Certified correlations of the spin-½ Heisenberg J₁–J₂ chain with ring exchange

Each site n ∈ ℤ has a spin Sₙ of length ½ (ħ = 1), and

H = Σₙ [Sₙ·Sₙ₊₁ + 0.5 [Sₙ·Sₙ₊₂ + R(Sₙ, Sₙ₊₁, Sₙ₊₃, Sₙ₊₂)]],

where R is the cyclic permutation of four spins plus its inverse. Bound the mean of O = Sₙ·Sₙ₊₅, averaged over n, in every ground state, and then other correlations.

Bounds are rounded outwards (lower ones down, upper ones up). Widths come from the printed bounds.

The spectrum of O runs from −0.75 to 0.25. A matrix-product state of bond dimension χ = 48 has energy at most U = −0.7802 per site. A ground state of H is a trial state for H + tΣₙO, so if that operator's energy is at least L(t), then t⟨O⟩ ≥ L(t) − U.

For t = 0.5, that operator is the sum of the translates of

K = 0.16 S₁·S₂ + 0.305 S₂·S₃ + 0.07 S₃·S₄ + 0.305 S₄·S₅ + 0.16 S₅·S₆ + 0.115 S₁·S₃ + 0.135 S₂·S₄ + 0.135 S₃·S₅ + 0.115 S₄·S₆ + 0.175 R(S₁, S₂, S₄, S₃) + 0.15 R(S₂, S₃, S₅, S₄) + 0.175 R(S₃, S₄, S₆, S₅) + 0.5 S₁·S₆.

The sectors of K begin at −0.976 for total spin 0, −0.973 for 1, −0.299 for 2 and 1.5 for 3. So ⟨O⟩ ≥ (−0.976 + 0.7802)/0.5 ≥ −0.392.

Averaged over translations, any state's density matrix on S₁…S₉ has equal marginals on its first and last eight spins. Minimizing the energy over all such matrices, at round values of t picked with hindsight from the optimization below, gives:

t | L(t) | ⟨O⟩
−5 | −1.889 | ≤ 0.222
−2 | −1.207 | ≤ 0.214
−1 | −1.007 | ≤ 0.227
0.5 | −0.837 | ≥ −0.114
1 | −1.014 | ≥ −0.234
2 | −1.648 | ≥ −0.434

With t optimized for each side, and shown rounded, the interval closes as follows. Each row rests on separate certificates, which are not printed. Widths are fractions of the operator's spectral range.

cluster | L(0) | best t (lower, upper) | ⟨O⟩ | width | time
S₁…S₆ | −1.010 | 0.6567, −8.8 | −0.302 to 0.241 | 54% | 0.07 s
S₁…S₇ | −0.865 | 0.787, −2.35 | −0.183 to 0.221 | 40% | 0.09 s
S₁…S₈ | −0.858 | 0.85, −2.1 | −0.176 to 0.214 | 39% | 0.1 s
S₁…S₉ | −0.852 | 0.71, −2.1 | −0.100 to 0.214 | 31% | 0.6 s

Without any U, S₁…S₉ allows −0.75 to 0.25; with U = −0.24999 (χ = 1), −0.694 to 0.25; with U = −0.609 (χ = 2), −0.340 to 0.249; with U = −0.689 (χ = 4), −0.228 to 0.240; with U = −0.752 (χ = 8), −0.139 to 0.225.

The same method bounds other means. The last two columns, from the density matrix that gives L(0) and from the trial state, are uncertified.

operator | spectral range | proved on S₁…S₉ | width | at L(0) | trial state
Sₙ·Sₙ₊₁ | 1 | −0.292 to −0.095 | 20% | −0.175 | −0.176
Sₙ·Sₙ₊₂ | 1 | −0.197 to 0.041 | 24% | −0.092 | −0.080
R(Sₙ, Sₙ₊₁, Sₙ₊₃, Sₙ₊₂) | 4 | −1.282 to −1.005 | 6.9% | −1.262 | −1.129
Sₙ·Sₙ₊₃ | 1 | −0.179 to 0.038 | 22% | −0.070 | −0.072
Sₙ·Sₙ₊₄ | 1 | −0.144 to 0.128 | 27% | 0.005 | −0.003
Sₙ·Sₙ₊₅ | 1 | −0.100 to 0.214 | 31% | 0.119 | 0.035
Sₙ·Sₙ₊₆ | 1 | −0.266 to 0.104 | 37% | −0.066 | −0.043
Sₙ·Sₙ₊₇ | 1 | −0.224 to 0.160 | 38% | 0.019 | 0.008

The signs of ⟨Sₙ·Sₙ₊₂⟩, ⟨Sₙ·Sₙ₊₃⟩, ⟨Sₙ·Sₙ₊₄⟩, ⟨Sₙ·Sₙ₊₅⟩, ⟨Sₙ·Sₙ₊₆⟩ and ⟨Sₙ·Sₙ₊₇⟩ stay open.